Concavity in a coupling for hard-core bosons on a strip of three triangles

The bonds ⟨ij⟩ are 1–2, 1–3, 2–3, 2–4, 3–4, 3–5, 4–5. N bosons, at most one to a site, have H = Σ [V nᵢnⱼ − t(bᵢ†bⱼ + bⱼ†bᵢ)]. Bound the lowest eigenvalue E(V) over the whole range given, and at its midpoint the ground-state mean O of dH/dV, which is Σ nᵢnⱼ.
  (a) N = 3; t = 2 on 2–4, 1 on 2–3, 3–4 and 3 elsewhere; −2 ≤ V ≤ 0
  (b) N = 3; t = 1; −3 ≤ V ≤ 1
  (c) N = 3; t = 2; −4 ≤ V ≤ 2

Bounds are rounded outwards (lower ones down, upper ones up). Percentages come from the rounded numbers as printed.

(a) No off-diagonal element is positive, so by Perron–Frobenius some ground state is nonnegative and has every symmetry. Up to the site permutation (1 5)(2 4), the amplitudes (with their weights) are ψ₁ on 11100 (2), ψ₂ on 11010 (2), ψ₃ on 11001 (2), ψ₄ on 10110 (2), ψ₅ on 10101 (1), ψ₆ on 01110 (1). The weight w counts the configurations that share an amplitude. H is symmetric for the squared norm Σ wψ², and ⟨H⟩ = Σ wψ(Hψ)/Σ wψ². On the amplitudes, H acts as
  (Hψ)₁ = 3Vψ₁ − ψ₂ − 3ψ₃ − 2ψ₄
  (Hψ)₂ = −ψ₁ + 2Vψ₂ − 3ψ₃ − ψ₄ − 3ψ₆
  (Hψ)₃ = −3ψ₁ − 3ψ₂ + (−2 + V)ψ₃ − 3ψ₄ − ψ₅
  (Hψ)₄ = −2ψ₁ − ψ₂ − 3ψ₃ + 2Vψ₄ − 3ψ₅ − 3ψ₆
  (Hψ)₅ = −2ψ₃ − 6ψ₄ + 2Vψ₅
  (Hψ)₆ = −6ψ₂ − 6ψ₄ + 3Vψ₆

For any positive ψ, the lowest level is a weighted average of the entry-by-entry ratios Hψ/ψ, as the overlap of ψ with that nonnegative ground state shows. So the least ratio is a lower bound (Barta). Barta's bound at the two ends:
  at V = −2, ψ = (28, 35, 35, 46, 34, 59) gives Hψ = (−400, −496, −501, −659, −482, −840) and E ≥ −659/46 ≥ −14.33
  at V = 0, ψ = (30, 40, 51, 54, 42, 56) gives Hψ = (−301, −405, −516, −547, −426, −564) and E ≥ −71/7 ≥ −10.15
A minimum of linear functions is concave, so in between E lies above the chord through these bounds: E ≥ −10.15 + 2.09V.

The trial state (7, 9, 10, 12, 9, 14) gives
  E ≤ [−882 − 1638 − 2260 − 2928 − 828 − 1764 + (294 + 324 + 200 + 576 + 162 + 588)V]/(98 + 162 + 200 + 288 + 81 + 196) = (−10300 + 2144V)/1025,
so −12.240 ≤ E(−1) ≤ −12.14. The midpoint's ground state is a trial state at both ends, so E(midpoint ± s) ≤ E(midpoint) ± sO. Thus (−10.15 + 12.14) ≤ O ≤ (−12.14 + 14.33), or 1.990 ≤ O ≤ 2.190. Numerically (uncertified) E(−1) ≈ −12.142 and O ≈ 2.078, so the range is 9.6% of |O|.

(b) Now
  (Hψ)₁ = 3Vψ₁ − ψ₂ − ψ₃ − ψ₄
  (Hψ)₂ = −ψ₁ + 2Vψ₂ − ψ₃ − ψ₄ − ψ₆
  (Hψ)₃ = −ψ₁ − ψ₂ + (−1 + V)ψ₃ − ψ₄ − ψ₅
  (Hψ)₄ = −ψ₁ − ψ₂ − ψ₃ + 2Vψ₄ − ψ₅ − ψ₆
  (Hψ)₅ = −2ψ₃ − 2ψ₄ + 2Vψ₅
  (Hψ)₆ = −2ψ₂ − 2ψ₄ + 3Vψ₆

Barta's bound at the two ends:
  at V = −3, ψ = (33, 25, 15, 28, 17, 51) gives Hψ = (−365, −277, −163, −309, −188, −565) and E ≥ −11.08
  at V = 1, ψ = (22, 30, 51, 37, 39, 25) gives Hψ = (−52, −75, −128, −93, −98, −59) and E ≥ −93/37 ≥ −2.52
The chord gives E ≥ −4.66 + 2.14V.

The trial state (11, 12, 11, 14, 11, 15) gives
  E ≤ [−814 − 1224 − 1298 − 1680 − 550 − 780 + (726 + 576 + 242 + 784 + 242 + 675)V]/(242 + 288 + 242 + 392 + 121 + 225) = (−6346 + 3245V)/1510,
so −6.800 ≤ E(−1) ≤ −6.35. The ends then give (−2.52 + 6.35)/2 ≤ O ≤ (−6.35 + 11.08)/2, or 1.915 ≤ O ≤ 2.365. Numerically E(−1) ≈ −6.353 and O ≈ 2.152, so the range is 21% of |O|.

(c) Now
  (Hψ)₁ = 3Vψ₁ − 2ψ₂ − 2ψ₃ − 2ψ₄
  (Hψ)₂ = −2ψ₁ + 2Vψ₂ − 2ψ₃ − 2ψ₄ − 2ψ₆
  (Hψ)₃ = −2ψ₁ − 2ψ₂ + (−2 + V)ψ₃ − 2ψ₄ − 2ψ₅
  (Hψ)₄ = −2ψ₁ − 2ψ₂ − 2ψ₃ + 2Vψ₄ − 2ψ₅ − 2ψ₆
  (Hψ)₅ = −4ψ₃ − 4ψ₄ + 2Vψ₅
  (Hψ)₆ = −4ψ₂ − 4ψ₄ + 3Vψ₆

Barta's bound at the two ends:
  at V = −4, ψ = (40, 36, 26, 41, 29, 59) gives Hψ = (−686, −620, −448, −708, −500, −1016) and E ≥ −708/41 ≥ −17.27
  at V = 2, ψ = (22, 30, 51, 37, 39, 25) gives Hψ = (−104, −150, −256, −186, −196, −118) and E ≥ −186/37 ≥ −5.03
The chord gives E ≥ −9.11 + 2.04V.

The trial state (8, 9, 10, 11, 10, 11) gives
  E ≤ [−960 − 1440 − 1920 − 2112 − 840 − 880 + (384 + 324 + 200 + 484 + 200 + 363)V]/(128 + 162 + 200 + 242 + 100 + 121) = (−8152 + 1955V)/953,
so −11.150 ≤ E(−1) ≤ −10.6. The ends then give (−5.03 + 10.6)/3 ≤ O ≤ (−10.6 + 17.27)/3, or 1.856 ≤ O ≤ 2.224. Numerically E(−1) ≈ −10.609 and O ≈ 2.043, so the range is 18% of |O|.